The band edge of a layered potential

(a) A particle on the line has H = −d²/dx² + V (ħ²/2m = 1). V is periodic, and each period has layers of widths w = (1/2, 1/2, 1/2, 1/2, 1/4) and heights h = (0, 2, 8, 6, 1). Enclose the bottom E₀ of the spectrum.
(b) As in (a), with h = (0, 2, 8, 6, 3).
(c) As in (a), with h = (0, 2, 8, 6, 8).

Bounds are rounded outwards (lower ones down, upper ones up), the free gap is rounded down, and the rank-one test's sum is rounded up. Percentages come from the rounded numbers as printed.

(a) The bottom belongs to a periodic function, and H ≥ V + W′ − W² for any W. The mean of V is μ = (1 + 4 + 3 + 1/4)/(9/4) = 11/3, an upper bound. With W′ = μ − V, W passes the interfaces at 0, 11/6, 8/3, 1/2, −2/3, 0 plus a constant, so centring it gives E₀ ≥ 11/3 − (5/3)² = 8/9 > 0.888.

On one period −d²/dx² ≥ Δ(1 − |1⟩⟨1|), with Δ ≤ 4π²/(Σw)², the free gap, and |1⟩ the normalized constant. By Cauchy–Schwarz, H ≥ E if E < Δ and Σw/(h + Δ − E) ≤ Σw/Δ. Here 64π²/81 > 15/2 = Δ, and E = 41/16 passes the rank-one test: 8/79 + 8/111 + 8/207 + 8/175 + 4/95 ≤ 0.29981 ≤ 3/10. So E₀ ≥ 41/16 > 2.562.

For an upper bound let g be periodic with mean zero and g″ = V − μ, so that ∫Vg = −∫g′². At depth t in each layer, the first-order correction is
  g = 3/8 + t − 11t²/6: ∫g′² = 31/216, ∫g² = 323/2880
  g = 5/12 − 5t/6 − 5t²/6: ∫g′² = 175/216, ∫g² = 5/192
  g = −5/24 − 5t/3 + 13t²/6: ∫g′² = 79/216, ∫g² = 33/320
  g = −1/2 + t/2 + 7t²/6: ∫g′² = 139/216, ∫g² = 49/960
  g = 1/24 + 5t/3 − 4t²/3: ∫g′² = 49/108, ∫g² = 169/11520
In all ∫g′² = 29/12, ∫g² = 393/1280 and ∫(V − μ)g² = 13/180. So 1 + (4/5)g gives E₀ ≤ 11/3 + (−58/25 + 52/1125)/(9/4 + 393/2000) < 2.738.

So 2.562 ≤ E₀ ≤ 2.738, a gap of 19% of the depth below V's mean (0.946). Numerically (uncertified) E₀ ≈ 2.7211. On the same scale the lower bounds 0.888 and 2.562 miss it by 194% and 17%, and the upper bounds 3.667 and 2.738 by 100% and 1.8%.

(b) The mean of V is μ = (1 + 4 + 3 + 3/4)/(9/4) = 35/9, an upper bound. With W′ = μ − V, W passes the interfaces at 0, 35/18, 26/9, 5/6, −2/9, 0 plus a constant, so centring it gives E₀ ≥ 35/9 − (14/9)² = 119/81 > 1.469.

Here 64π²/81 > 15/2 = Δ, and E = 14/5 passes the rank-one test: 5/47 + 5/67 + 5/127 + 5/107 + 5/154 ≤ 0.29958 ≤ 3/10. So E₀ ≥ 14/5 = 2.8.

At depth t in each layer, the first-order correction is
  g = 67/216 + 11t/9 − 35t²/18: ∫g′² = 367/1944, ∫g² = 1621/15552
  g = 47/108 − 13t/18 − 17t²/18: ∫g′² = 1459/1944, ∫g² = 2371/77760
  g = −35/216 − 5t/3 + 37t²/18: ∫g′² = 739/1944, ∫g² = 6841/77760
  g = −13/27 + 7t/18 + 19t²/18: ∫g′² = 907/1944, ∫g² = 4109/77760
  g = −5/216 + 13t/9 − 4t²/9: ∫g′² = 433/972, ∫g² = 809/103680
In all ∫g′² = 241/108, ∫g² = 29377/103680 and ∫(V − μ)g² = 49/14580. So 1 + g gives E₀ ≤ 35/9 + (−241/108 + 49/14580)/(9/4 + 29377/103680) < 3.010.

So 2.800 ≤ E₀ ≤ 3.010, a gap of 23% of the depth below V's mean (0.901). Numerically (uncertified) E₀ ≈ 2.9880. On the same scale the lower bounds 1.469 and 2.800 miss it by 169% and 21%, and the upper bounds 3.889 and 3.010 by 100% and 2.4%.

(c) The mean of V is μ = (1 + 4 + 3 + 2)/(9/4) = 40/9, an upper bound. With W′ = μ − V, W passes the interfaces at 0, 20/9, 31/9, 5/3, 8/9, 0 plus a constant, so centring it gives E₀ ≥ 40/9 − (31/18)² = 479/324 > 1.4783.

Here 64π²/81 > 15/2 = Δ, and E = 3 passes the rank-one test: 1/9 + 1/13 + 1/25 + 1/21 + 1/50 ≤ 0.2957 ≤ 3/10. So E₀ ≥ 3.

At depth t in each layer, the first-order correction is
  g = 4/27 + 16t/9 − 20t²/9: ∫g′² = 104/243, ∫g² = 43/486
  g = 13/27 − 4t/9 − 11t²/9: ∫g′² = 301/486, ∫g² = 23/480
  g = −5/108 − 5t/3 + 16t²/9: ∫g′² = 211/486, ∫g² = 731/12960
  g = −47/108 + t/9 + 7t²/9: ∫g′² = 73/486, ∫g² = 2387/38880
  g = −5/27 + 8t/9 + 16t²/9: ∫g′² = 112/243, ∫g² = 13/4860
In all ∫g′² = 113/54, ∫g² = 3329/12960 and ∫(V − μ)g² = −1493/7290. So 1 + g gives E₀ ≤ 40/9 + (−113/54 − 1493/7290)/(9/4 + 3329/12960) = 6488/1839 < 3.5281.

So 3.0000 ≤ E₀ ≤ 3.5281, a gap of 57% of the depth below V's mean (0.925). Numerically (uncertified) E₀ ≈ 3.51967. On the same scale the lower bounds 1.4783 and 3.0000 miss it by 221% and 56%, and the upper bounds 4.4445 and 3.5281 by 100% and 0.91%.